Bose–Hubbard model on the trellis lattice at fixed chemical potential: moment bootstrap

Each site of the infinite trellis lattice (the 3.3.3.4.4 tiling, of ladders joined by zigzag bonds) holds any number of bosons, n = b†b. A site has 2 leg bonds, 1 rung bond and 2 zigzag bonds.
H = −Σ_leg (b_i†b_j + h.c.) − 2 Σ_rung (b_i†b_j + h.c.) − Σ_zigzag (b_i†b_j + h.c.) + 10 Σ n_i(n_i − 1) − 7 Σ n_i.
Bound e, the lowest energy per site over all particle numbers.

Bounds and proved ranges are rounded outwards (lower ends down, upper ends up). Gaps come from the rounded bounds.

For a first lower bound, dropping (b_i − b_j)†(b_i − b_j) ≥ 0 from every bond leaves 10n(n − 1) − 13n on each site. For n = 0, 1, 2, … this convex function starts 0, −13, −6, 21, so e ≥ −13.

Trial states give the upper bounds −7.93 from a mean-field product with ⟨n⟩ = 1.01 and |⟨b⟩| = 0.76; −8.07 from a product of clusters of 4 sites.

The bootstrap works with the moments of a large periodic lattice's ground state, which stays a ground state when averaged over the space group, complex conjugation and the global phase. Let 1 be a neighbour of site 0 across a leg bond, 2 be a neighbour across a rung bond and 3 be a neighbour across a zigzag bond, and average over the choices. Then
e = −7⟨n⟩ + 10⟨b†²b²⟩ − 2⟨b₀†b₁⟩ − 2⟨b₀†b₂⟩ − 2⟨b₀†b₃⟩.
Minimizing this under constraints that the ground state obeys gives a lower bound. For any operators O, the matrix ⟨O†O′⟩ is positive (positivity), and ⟨[H, O]⟩ = 0 (stationarity). As no O can lower the energy, the matrix G(O, O′) = ½⟨O†[H, O′] + O′†[H, O]⟩ is positive too (stability). For example,
G(b, b) = 7⟨n⟩ − 20⟨b†²b²⟩ + 2⟨b₀†b₁⟩ + 2⟨b₀†b₂⟩ + 2⟨b₀†b₃⟩
G(b†, b†) = −7 + 33⟨n⟩ + 20⟨b†²b²⟩ − 2⟨b₀†b₁⟩ − 2⟨b₀†b₂⟩ − 2⟨b₀†b₃⟩
G(n, n) = 2⟨b₀†b₁⟩ + 2⟨b₀†b₂⟩ + 2⟨b₀†b₃⟩
G(b², b²) = −6⟨b†²b²⟩ − 40⟨b†³b³⟩ + 4⟨b₀†²b₀b₁⟩ + 4⟨b₀†²b₀b₂⟩ + 4⟨b₀†²b₀b₃⟩
G(b†b², b†b²) = −13⟨b†²b²⟩ − 53⟨b†³b³⟩ − 20⟨b†⁴b⁴⟩ + 4⟨b₀†²b₀b₁⟩ + 4⟨b₀†²b₀b₂⟩ + 4⟨b₀†²b₀b₃⟩ + 2⟨b₀†³b₀²b₁⟩ + 2⟨b₀†³b₀²b₂⟩ + 2⟨b₀†³b₀²b₃⟩
G(b†², b†²) = 12 + 264⟨n⟩ + 246⟨b†²b²⟩ + 40⟨b†³b³⟩ − 8⟨b₀†b₁⟩ − 8⟨b₀†b₂⟩ − 8⟨b₀†b₃⟩ − 4⟨b₀†²b₀b₁⟩ − 4⟨b₀†²b₀b₂⟩ − 4⟨b₀†²b₀b₃⟩
G(b, b†b²) = −13⟨b†²b²⟩ − 20⟨b†³b³⟩ + 2⟨b₀†²b₀b₁⟩ + 2⟨b₀†²b₀b₂⟩ + 2⟨b₀†²b₀b₃⟩

The first rung is positivity for the operators 1, b₀², b₀³, and b, b† and n on site 0 and its 5 neighbours. Later rungs add stationarity and stability, which grow with the moments in use, and these groups of operators with their adjoints (not counting any that the first rung has):
hops (10 operators): b_i†b_j, n_j on bonds at site 0
far (20 operators): b within two steps
cubics (52 operators): b_i, n_i b_i, n_i b_j, b_i†b_j² on the hops' bonds
pairs (21 operators): b_i², b_i b_j there
quartics (31 operators): b_i†²b_i², b_i†²b_i b_j, n_i n_j there
integers: ⟨O†(n₀ − m)(n₀ − m − 1)O′⟩ is positive, for m = 0…3 and O of degree 2 or less
Each dual certificate is checked in interval arithmetic. Its residual is controlled by a priori bounds ⟨b†ᵏbᵏ⟩ ≤ 1.7, 1.1, 0.52, 0.36, … for k = 1, 2, …, which follow from G(bᵏ, bᵏ) ≥ 0.

Each row keeps the earlier constraints. Where there was a choice, the first column shows the gap that each candidate would leave, and the best was taken. Gaps to −8.07 are relative to the size of the best trial state's hopping energy, which is 3.50.
gap if added | added | moments | largest matrix | e ≥ | gap | seconds (other candidates excluded)
– | first rung | 17 | 7 | −13.23 | 147% | 0.03
– | stationarity and stability | 32 | 7 | −13.23 | 147% | 0.03
hops 31%, far 147%, cubics 33%, pairs 147%, quartics 114%, integers 141% | hops | 204 | 17 | −9.16 | 31% | 0.1
far 31%, cubics 22%, pairs 27%, quartics 20%, integers 31% | quartics | 500 | 48 | −8.77 | 20% | 0.5
far 20%, cubics 17%, pairs 19%, integers 18% | cubics | 1339 | 48 | −8.67 | 17% | 4
far 14%, pairs 17%, integers 17% | far | 1755 | 48 | −8.55 | 14% | 9
pairs 13%, integers 13% | integers | 1755 | 48 | −8.54 | 13% | 11
– | pairs | 1755 | 48 | −8.53 | 13% | 10
The last rung has 185 stationarity equations. Its gap is 27% without stability, 18% without cubics, 17% without hops, 17% without far, 17%* without quartics and still 13% without any one of integers, stationarity or pairs. An asterisk means that the solver stalled short of the optimum, and the entry is the best that was certified with those constraints or some of them.

Some optimal moments of the first and last rungs follow. They are uncertified, and quantities at an optimum use their unrounded values. Extremizing a moment on the last rung, with the energy held below the best trial state's, proves a range for it. A dash marks a first-rung moment that isn't in e, or a range that wasn't calculated.
moment | first rung | last rung | proved range
⟨n⟩ | 1.15 | 1.02 | 0.91 to 1.11
⟨b†²b²⟩ | 0.17 | 0.23 | 0.08 to 0.36
⟨b₀†b₁⟩ | 1.15 | 0.60 | 0.22 to 0.73
⟨b₀†b₂⟩ | 1.150 | 0.654 | –
⟨b₀†b₃⟩ | 1.150 | 0.604 | –
⟨n₀n₁⟩ | – | 1.000 | –
⟨b†³b³⟩ | – | 0.014 | –
At the last optimum, G(b, b†b²)² ≤ G(b, b) G(b†b², b†b²) reads 1.00² ≤ 6.22 × 1.07. The bounds leave open whether the density is exactly 1. In all, −8.53 ≤ e ≤ −8.07. Fitted to the last rung's moments, the operator A ≈ b₀ + 2.32n₀b₀ − 0.28 Σ_leg b_j − 0.9 Σ_rung b_j − 0.25 Σ_zigzag b_j + 0.086n₀ Σ_leg b_j − 0.0003n₀ Σ_rung b_j + 0.05n₀ Σ_zigzag b_j + 0.11 Σ_leg n_j b_j − 1.5 Σ_rung n_j b_j + 0.11 Σ_zigzag n_j b_j has ⟨A†A⟩ = 0.0043 before rounding, against 1.0 for its first term alone, so its square is a nearly tight constraint.

With stationarity, stability, hops, quartics and cubics added, at other chemical potentials:
coefficient of Σ n | e ≥ | trial state's e | ⟨n⟩
3 | −0.81 | −0.59 | 0.24 to 0.56
−2 | −4.08 | −3.55 | 0.62 to 0.98
−12 | −14.24 | −13.62 | 1.03 to 1.44
−17 | −21.22 | −20.44 | 1.29 to 1.73